Error bounds on the double occupancy of H in HSeN

HSeN lies in the yz plane, with z pointing from Se to N and H on the +y side. It has Se–H = 1.56 Å, Se–N = 1.66 Å and ∠HSeN = 108°. Ĥ is the Coulomb Hamiltonian of 12 electrons (30 more are frozen) in 9 orbitals: 12a′² 13a′² 14a′² 15a′² 5a″² 16a′² of Hartree–Fock (RHF) in cc-pVDZ, and the 3 virtual combinations closest to the STO-3G space. Its rounded integrals define a finite-basis problem, not the continuum one. Energies are in mEh, with totals counted from E(RHF) = −2454.709 Eh. The Fock levels are 12a′ −1149 (56% on N), 13a′ −820 (56% on Se), 14a′ −566 (43% on Se), 15a′ −493 (62% on N), 5a″ −435 (79% on Se), 16a′ −385 (64% on N), 6a″ 132 (79% on N), 17a′ 284 (48% on Se) and 18a′ 397 (55% on Se). Percentages are uncertified weights of orbitals on atoms and, below, of vectors in excitations i → a of the RHF determinant (only the largest are listed).

ψ is the lowest of 1316 ¹A′ states (in Cs), and A is the double occupancy of H, n↑n↓ in its atomic 1s orbital. Operators are projected on these states. Atomic orbitals are the valence STO-3G functions, projected on the active orbitals and Löwdin-orthogonalized. Enclose ⟨A⟩ in ψ from the means E, a and standard deviations σ, Δ of Ĥ, A in trial states φ: Ritz vectors in the Hartree–Fock determinant's Krylov spaces. A sharp floor under the second level may be used. Bounds are rounded outwards. Widths are taken from the printed bounds; other table entries, intermediate steps and diagnostics use unrounded values.

As an exception, ratios quoted in the text come from the printed numbers. Bounds on sin θ are rounded up, and the worst-case cos θ down.

On the ¹A′ states, verified factorizations give A₋ = 0 ≤ A ≤ A₊ = 1. The determinant's Δ² = 0.452² is 27% 14a′ → 17a′, 24% 16a′ → 17a′ and 17% 13a′ → 17a′, and its σ² = 343² is 15% 15a′ 5a″ → 6a″ 18a′, 8.2% 5a″² → 6a″² and 7.3% 12a′ 5a″ → 6a″ 18a′. The second ¹A′ level (67% 16a′² → 6a″²), rounded down, is β = 113. A verified Cholesky factorization of Ĥ − β plus a rank-one term proves that only ψ lies below it (this step needs the whole matrix, and is not timed below).

Write ψ = φ cos θ + χ sin θ, with χ ⊥ φ. Any admixture of levels above β adds to the spread of φ's energy, so (Temple, Eckart) tan θ ≤ σ/(β − E), which for Krylov 2 is 153.2/(113 + 75.8): at worst, sin θ = 0.631 and cos θ = 0.7757. If B ⪰ 0 has mean b in φ, Cauchy–Schwarz gives ⟨B⟩ ≥ ⟨ψ|B|φ⟩²/b ≥ (b cos θ − Δ sin θ)²/b for a positive bracket (Weinhold). Here a = 0.250 and Δ = 0.4331. For B = A the bracket is 0.250×0.7757 − 0.4331×0.631 = −0.079, which adds nothing to A₋. For B = 1 − A the bracket is 0.750×0.7757 − 0.4331×0.631 = 0.308, so ⟨A⟩ ≤ 1 − 0.308²/0.750 ≈ 0.88.

The same steps for each trial state, with the milliseconds taken to find it, give:
φ | dimension | ms | E | σ | a | Δ | sin θ ≤ | lower | upper
RHF | 1 | <0.1 | 0.0 | 343 | 0.287 | 0.452 | 0.950 | A₋ | A₊
Krylov 2 | 2 | 3 | −75.8 | 153 | 0.250 | 0.433 | 0.631 | A₋ | 0.88
Krylov 4 | 4 | 4 | −92.2 | 67.7 | 0.230 | 0.421 | 0.314 | 0.03 | 0.54
Krylov 6 | 6 | 6 | −96.8 | 42.8 | 0.232 | 0.422 | 0.200 | 0.08 | 0.42
Krylov 8 | 8 | 7 | −98.2 | 16.3 | 0.240 | 0.427 | 0.0769 | 0.17 | 0.31
Krylov 12 | 12 | 9 | −98.4 | 1.75 | 0.243 | 0.429 | 0.00826 | 0.236 | 0.251
Krylov 16 | 16 | 12 | −98.4 | 0.274 | 0.2430 | 0.429 | 0.00130 | 0.2419 | 0.2442
Krylov 24 | 24 | 18 | −98.4 | 0.0124 | 0.24303 | 0.429 | 5.86×10⁻⁵ | 0.24297 | 0.24308

The RHF value, 0.286756, is first excluded by Krylov 12, and Krylov 24 proves that correlation in this space lowers ⟨A⟩ by 0.04367 to 0.04379. The width at Krylov 24 is 0.25% of 0.0438, the distance from RHF's 0.2868 to the uncertified true 0.2430.

Diagonalization (uncertified) gives E₀ = −98.36 and ⟨A⟩ = 0.243026, and locates the slack. For some of the trial states, the table compares the bound on sin θ that an exact E₀ would allow with the true value, and then shows what the error χ is made of and how much it changes ⟨A⟩:
φ | E − E₀ | Eckart's √((E − E₀)/(β − E₀)) | true sin θ | χ | unsigned cosine of χ and (A − a)φ | linear term, sin 2θ ⟨χ, Aφ⟩ | ⟨A⟩ − a
Krylov 2 | 23 | 0.33 | 0.23 | 57% singles | 0.037 | −0.0070 | −0.0071
Krylov 4 | 6.1 | 0.18 | 0.14 | 73% singles | 0.11 | 0.013 | 0.013
Krylov 6 | 1.5 | 0.086 | 0.059 | 69% singles | 0.22 | 0.011 | 0.011
Krylov 8 | 0.18 | 0.030 | 0.016 | 43% singles | 0.18 | 0.0025 | 0.0026
Krylov 12 | 0.0023 | 0.0034 | 0.0021 | 73% doubles | 0.13 | −0.00023 | −0.00023

At Krylov 4, the bound on sin θ is 2.2 times the truth: it allows for an error only 211 above E₀, while the root-mean-square excitation is 483.

With Krylov 24's sin θ ≤ 5.86×10⁻⁵, other observables are bounded too:
observable | range | RHF | a | Δ | lower | upper
local spin of N, S² of the electrons in its valence atomic orbitals | [0, 3.75] | 0.6975 | 1.01329 | 0.926 | 1.01318 | 1.01340
quadrupole moment Θ_xx, ½Σq(3x² − r²) over all charges q, about the centre of nuclear charge (in ea₀²) | [−14.3, 18.8] | 1.5178 | 2.03694 | 4.07 | 2.03646 | 2.03742

Varying Se–N, with new orbitals, Krylov 24 gives:
Se–N | β − E | σ | sin θ ≤ | range | a | Δ | lower | upper
1.40 Å | 335 | 0.00400 | 1.20×10⁻⁵ | [0, 1] | 0.307469 | 0.461 | 0.307457 | 0.307480
1.66 Å | 211 | 0.0124 | 5.86×10⁻⁵ | [0, 1] | 0.24303 | 0.429 | 0.24297 | 0.24308
1.90 Å | 132 | 0.0561 | 0.000427 | [0, 1] | 0.20666 | 0.405 | 0.20631 | 0.20701
2.20 Å | 78 | 0.316 | 0.00404 | [0, 1] | 0.1878 | 0.391 | 0.1846 | 0.1910
2.70 Å | 43 | 0.738 | 0.0171 | [0, 1] | 0.183 | 0.387 | 0.169 | 0.197

So ⟨A⟩ falls at each step up to 2.20 Å.